Ising model on the ABC-stacked triangular lattice: how to share the energy among clusters

The infinite ABC-stacked triangular lattice consists of the integer points (x, y, z) with x − y ≡ z mod 3, with metric R² = x² + xy + y² + 4z². Each site has a spin σ = ±1, and H = Σ J σᵢσⱼ, counting each pair once, with couplings labelled by symmetry class.

class | R² | example | pairs per site
1 | 3 | (0,0,0) to (1,1,0) | 3
2 | 5 | (0,0,0) to (1,0,1) | 3
3 | 8 | (0,0,0) to (0,2,1) | 3

Bound the ground-state energy per site, E₀, for (J₁, J₂, J₃) = (5, 1, 3), (3, −2, −1) and (4, 3, 1).

With spatial averages C = ⟨σᵢσⱼ⟩, the energy per site is E = 3J₁C₁ + 3J₂C₂ + 3J₃C₃. If a cluster's energy ε averages to E over its symmetry images, then E₀ ≥ min ε. Equal shares divide each coefficient by the number of such terms in the cluster. Optimized shares, from a linear program, move weight between terms that are congruent under the lattice's symmetries. Consistent marginals also allow differences of congruent products that are not in H, which average to zero too. Every bound is checked exactly on all states. The clusters need not be nested, and a site's letter also stands for its value.

sites | cluster | terms in C₁, C₂, C₃ | states up to symmetry
6 | a (0,0,0), b (1,1,0), c (−1,2,0), d (1,0,1), e (−1,1,1), f (0,2,1) | 6, 6, 3 | 13
8 | a (0,1,−1), b (0,0,0), c (1,1,0), d (−1,2,0), e (1,0,1), f (−1,1,1), g (0,2,1), k (0,1,2) | 6, 12, 3 | 46
10 | a (0,1,−1), b (2,−1,0), c (0,0,0), d (−2,1,0), e (1,1,0), f (−1,2,0), g (0,3,0), k (1,0,1), l (−1,1,1), m (0,2,1) | 12, 12, 6 | 240
13 | a (2,0,−1), b (0,1,−1), c (1,2,−1), d (2,−1,0), e (0,0,0), f (3,0,0), g (1,1,0), k (−1,2,0), l (2,2,0), m (0,3,0), o (1,0,1), p (2,1,1), r (0,2,1) | 18, 18, 12 | 828

The 6-site cluster can be checked by hand. The table below lists its states up to symmetry and a flip of all spins, with their sums of the terms in C₁, C₂, C₃, and their energies.
For (5, 1, 3), equal shares for (C₁, C₂, C₃) are (5/2, 1/2, 3), which gives ε₁ ≥ −13.
For (3, −2, −1), equal shares are (3/2, −1, −1), which gives ε₂ ≥ −4.
For (4, 3, 1), equal shares are (2, 3/2, 1), which gives ε₃ ≥ −6.

abcdef | sums of its terms | 2ε₁ | 2ε₂ | 2ε₃
++++++ | 6, 6, 3 | 54 | 0 | 48
+++++− | 2, 2, 1 | 18 | 0 | 16
++++−− | 2, −2, −1 | 2 | 12 | 0
+++−−− | 6, −6, −3 | 6 | 36 | 0
++−++− | −2, 2, −1 | −14 | −8 | −4
++−+−− | −2, 2, −3 | −26 | −4 | −8
++−−++ | −2, −2, 3 | 6 | −8 | −8
++−−+− | −2, −2, 1 | −6 | −4 | −12

For (5, 1, 3), take σ = −1 only where x + z ≡ 0 mod 2 (2-site cell). Its moments (C₁, C₂, C₃) are (−1/3, 1/3, −1), so E₀ ≤ −13. The table gives a lowest state of each cluster under equal shares, and its lower bounds. Gaps, in brackets, are relative to the ordering energy (a uniformly random configuration’s energy minus this one’s), 13. Consistent marginals gain nothing over optimized shares on these clusters. An entry “same” repeats the bound to its left.

sites | lowest state | equal | optimized
6 | ++−+−− | −13 | same
8 | ++−−++−− | −14 (7.7%) | −13
10 | +−+−+−−+−− | −13 | same
13 | ++−−−+++−−−++ | −13 | same

So E₀ = −13. On 8 sites equal shares pick ++−−++−−, which, averaged over the cluster's symmetries, gives ⟨be⟩ = 1/3 but ⟨ab⟩ = −1/3, although these are congruent.

For (3, −2, −1), take σ = −1 only where y ≡ 0 mod 2 (2-site cell). Its moments are (−1/3, −1/3, 1), so E₀ ≤ −4. Gaps, in brackets, are relative to the ordering energy, 4. Consistent marginals gain nothing over optimized shares on these clusters.

sites | lowest state | equal | optimized
6 | ++−++− | −4 | same
8 | +++−−+++ | −6 (50%) | −4
10 | +++−−+++−+ | −6 (50%) | −4
13 | ++−+++−−−+++− | −14/3 (17%) | −4

So E₀ = −4.

For (4, 3, 1), take σ = −1 only where y + 2z ≡ 0, 1 mod 4 (4-site cell). Its moments are (−1/3, −1/3, 1/3), so E₀ ≤ −6. Gaps, in brackets, are relative to the ordering energy, 6. Consistent marginals gain nothing over optimized shares on these clusters.

sites | lowest state | equal | optimized
6 | ++−−+− | −6 | same
8 | ++−−++−− | −7 (17%) | −6
10 | ++−−−+−−++ | −15/2 (25%) | −6
13 | ++−+−−−++−++− | −19/3 (5.6%) | −6

So E₀ = −6.

The linear programs for the two largest clusters took 0.09 s on 10 sites and 0.3 s on 13 sites.